Quantum bond vibrations in a C₁₄H₁₂²⁺ skeleton with one five-membered ring and one eight-membered ring

In a Su–Schrieffer–Heeger model without Coulomb terms, 12 π electrons in all, each of spin ½, move on 14 carbon atoms, bonded along 1–2–3–4–5–6–2, 3–12–11–10–9–8–7–4, 11–13–14. The one-electron matrix h has −t on each of the 15 bonds, and each t is the coordinate of its own untruncated oscillator, with the potential (t − 1)²/κ and the quantum ω. In units of an unstrained bond's hopping, κ = 0.5 and ω = 0.05. Enclose the ground energy E, counted from the free oscillators' zero-point energy.

Bounds are rounded outwards (lower ones down, upper ones up), and both terms of a bond's energy are rounded so as to lower it. The tables' gaps come from the printed numbers.

At t = 1, det(x + h) = x²(x − 1)(x¹¹ + x¹⁰ − 14x⁹ − 14x⁸ + 71x⁷ + 69x⁶ − 160x⁵ − 146x⁴ + 155x³ + 127x² − 49x − 35). The occupied Hückel levels are −2.379, −1.929, −1.626, −1.155, −1.000, −0.745, which before rounding give −17.670. A Lewis structure that doubles 1–2, 3–12, 4–7, 5–6, 8–9, 10–11, at t = 1.5, gives E ≤ −6·2.5 = −15.

At any geometry the electrons' energy is at least −tr|X| − 2μ, with X = h − μ, and tr|X| ≤ tr(A + XA⁻¹X)/2 for every matrix A > 0. That is quadratic in the t's, so H lies above a set of softened harmonic oscillators. For μ = 0 and a diagonal A, each atom adds −A/2. A bond gains −ct², with c the mean of 1/A on its two atoms, and its ground energy is −c/(1 − κc) + (ω/2)(√(1 − κc) − 1).
A = 2, as in McClelland's bound, gives E ≥ −14·1 − 15(0.6667 + 0.0034) = −24.0515. Better, take A = 1.4 on the two atoms with one bond, 1.9 on the eight atoms with two bonds and 2.3 on the four atoms with three bonds:
one bond of type 1–2: c = 165/266, 1 − κc = 367/532, energy −0.8992 − 0.0043
one bond of type 1–3: c = 185/322, 1 − κc = 459/644, energy −0.8062 − 0.0039
four bonds of type 2–2: c = 10/19, 1 − κc = 14/19, energy −0.7143 − 0.0036
seven bonds of type 2–3: c = 210/437, 1 − κc = 332/437, energy −0.6326 − 0.0033
two bonds of type 3–3: c = 10/23, 1 − κc = 18/23, energy −0.5556 − 0.0029
So E ≥ −(2·1.4 + 8·1.9 + 4·2.3)/2 − 1·0.9035 − 1·0.8101 − 4·0.7179 − 7·0.6359 − 2·0.5585 = −23.7535.

From above, relaxing the bonds to t = 1 + κp, with p the bond order, moves the levels to −3.02, −2.48, −2.12, −1.52, −1.38, −1.05, at an elastic cost of 2.747. From the unrounded levels, that determinant gives E ≤ −20.398, and mixing in states with one phonon and one electron–hole pair gives E ≤ −20.420 (20 ms). The unrounded levels' HOMO–LUMO gap goes from 0.745 to 1.039. The tables give upper minus lower bound relative to the upper bound's gain over Hückel, here 2.750. The choice A = |X|, with μ at the Fermi level, makes the inequality exact at one geometry. At the relaxed one its diagonal is 1.26, 2.08, 1.94, 1.97, 1.70, 1.65, 1.68, 1.72, 1.73, 1.67, 2.01, 1.66, 1.80, 1.35. The first two rows are worked above, and each later bound is a separate certificate with a full matrix A.
A | E ≥ | gap
a number | −24.0515 | 132%
by number of bonds | −23.7535 | 121%
|X| with every t ≈ 1.29 | −20.593 | 6.3%
|X| at the relaxed geometry | −20.490 | 2.5%
optimized (20 ms) | −20.489 | 2.5%

At the relaxed geometry the comparison potential touches the true one and is convex, so for classical nuclei that geometry is the global minimum (to 10⁻⁶ in energy). The optimized A leaves frequencies of 0.66, 0.67, 0.70, 0.70, 0.72, 0.72, 0.74, 0.76, 0.78, 0.79, 0.81, 0.83, 0.85, 0.86, 0.87 times ω. Against the determinant it loses 0.091, 0.90% of that in the potential's minimum and 99.10% in zero-point energy, while the phonon admixture gains 0.022. Uncertified:
bonds | Hückel p | relaxed t | mean t in the lower bound
1–2 | 0.74 | 1.39 | 1.39
2–3 | 0.42 | 1.20 | 1.20
2–6, 11–13 | 0.47 | 1.21 | 1.21
3–4 | 0.43 | 1.21 | 1.21
3–12 | 0.65 | 1.33 | 1.33
4–5 | 0.54 | 1.26 | 1.26
4–7, 10–11 | 0.56 | 1.28 | 1.28
5–6 | 0.74 | 1.38 | 1.38
7–8, 9–10 | 0.64 | 1.32 | 1.32
8–9 | 0.60 | 1.30 | 1.30
11–12 | 0.52 | 1.26 | 1.26
13–14 | 0.86 | 1.44 | 1.44

one change | range of relaxed t | E ≥, relaxed A | E ≥, optimized A | E ≤ | gap
ω = 0.03 | as above | −20.454 | −20.453 | −20.412 | 1.5%
ω = 0.3 | as above | −20.942 | −20.913 | −20.512 | 14%
ω = 0.5 | as above | −21.304 | −21.233 | −20.571 | 23%
ω = 1 | as above | −22.208 | −21.979 | −20.685 | 43%
κ = 0.1 | 1.04 to 1.09 | −18.234 | −18.234 | −18.218 | 2.9%
κ = 0.2 | 1.08 to 1.17 | −18.797 | −18.797 | −18.767 | 2.7%
κ = 0.3 | 1.12 to 1.26 | −19.361 | −19.360 | −19.317 | 2.6%
κ = 1.2 | 1.42 to 2.09 | unstable | −24.463 | −24.314 | 2.2%
κ = 1.5 | 1.50 to 2.38 | unstable | −26.190 | −25.998 | 2.3%